An electron and a repulsive charge in a spherical cavity with a harmonic potential: local-energy bounds

In effective atomic units, H = −½∇² + 1/r + 0.00125r² acts in the 3D continuum region r < 5, with ψ = 0 at r = 5. Bound E, the second level with ℓ = 1, from both sides. Levels are counted within that sector.

Bounds, including intermediate ones, are rounded outwards (lower ones down, upper ones up). Gaps and shortfalls come from the printed numbers.

Since 1/r + 0.00125r² ≥ 0.23125, and the second level without it is at least 1.193, E ≥ 1.424.

Put r = 5x and write the radial function as r f(x). On 0 < x < 1,
  Hf = [−16x f″ − 64f′ + (160 + 25x³)f]/(800x).
The boundary condition is f(1) = 0. Any such f with one simple node and a bounded local energy e = Hf/f is the second eigenfunction of H − e, with eigenvalue 0, so E lies between the extremes of e. The node is put at x = 5/8. For e to stay finite, f needs f′(0) = (5/2)f(0) (the cusp), f″(1) = −4f′(1) and f″(5/8) = −(32/5)f′(5/8).

The simplest choice is f = 800 + 2000x − 13333x² + 16921x³ − 6356x⁴ − 32x⁵ = (1 − x)(5 − 8x)(160 + 816x − 801x² − 4x³). Then e = (490656 − 125600x + 3360x² + 20400x³ − 20025x⁴ − 100x⁵)/(128000 + 652800x − 640800x² − 3200x³), which is least near x = 0.57 and greatest at x = 0, so 1.44 ≤ E ≤ 3.84.

Degree 6 allows:
  f = (1 − x)(5 − 8x)(20 + 102x + 103x² − 358x³ + 160x⁴) = 100 + 250x − 651x² − 2313x³ + 6278x⁴ − 4944x⁵ + 1280x⁶,
  f′ = 250 − 1302x − 6939x² + 25112x³ − 24720x⁴ + 7680x⁵,
  f″ = −1302 − 13878x + 75336x² − 98880x³ + 38400x⁴,
  800x·Hf = 144160x + 561984x² − 3180124x³ + 4174890x⁴ − 1913235x⁵ + 146975x⁶ + 156950x⁷ − 123600x⁸ + 32000x⁹,
  e = (28832 + 187360x − 195020x² + 28150x³ + 2575x⁴ − 8950x⁵ + 4000x⁶)/(16000 + 81600x + 82400x² − 286400x³ + 128000x⁴).
Expand both polynomials in x^j(1 − x)^(6 − j):
j | numerator | denominator | ratio
0 | 28832 | 16000 | 1.802
1 | 360352 | 177600 | 2.029
2 | 1174260 | 730400 | 1.608
3 | 1698310 | 1179200 | 1.440
4 | 1222985 | 819200 | 1.493
5 | 410362 | 230400 | 1.781
6 | 46947 | 21600 | 2.173
The denominators are positive, so f has no other zero and e is a weighted mean of the ratios. Rows 3 and 6, rounded outwards, prove 1.440 ≤ E ≤ 2.174.

The next level in the sector is Δ ≈ 1.25 higher. Polynomials that share a numerical solution's node, near x = 0.6143, are fitted to flatten e about its energy. Checked exactly, they give:
degree | lower | upper | gap/Δ | seconds
7 | 1.54 | 1.81 | 0.22 | 0.01
9 | 1.652 | 1.667 | 0.012 | 0.02
11 | 1.65920 | 1.65974 | 4.3e-4 | 0.03
13 | 1.659466 | 1.659484 | 1.4e-5 | 0.04
16 | 1.659474623 | 1.659474652 | 2.3e-8 | 0.06

At E ≈ 1.659 the eigenfunction's series begins 1 + 2.5x − 5.80x² − 14.7x³ + 12.0x⁴ + 33.7x⁵, and f/100 begins 1 + 2.5x − 6.51x² − 23.1x³ + 62.8x⁴ − 49.4x⁵. The printed f of degree 6 has ⟨r⟩ ≈ 2.715, against 2.755 for the eigenfunction (both uncertified). Its bounds are 0.59 Δ apart, while its mean energy is only 1.7e-4 Δ above E (from unrounded values). With the node held at 5/8, the fit of degree 16 gives only 1.59 ≤ E ≤ 1.76, a gap of 0.14 Δ. The comparison bound falls short of the best upper bound by 0.19 Δ (potential's minimum).

Local-energy bounds on the lowest level at four values of ℓ:
ℓ | lower | upper
0 | 0.6274 | 0.6275
1 | 0.7702 | 0.7703
2 | 0.9988 | 0.9989
3 | 1.2921 | 1.2922
So E lies above the lowest levels of ℓ = 0, 1, 2 and 3.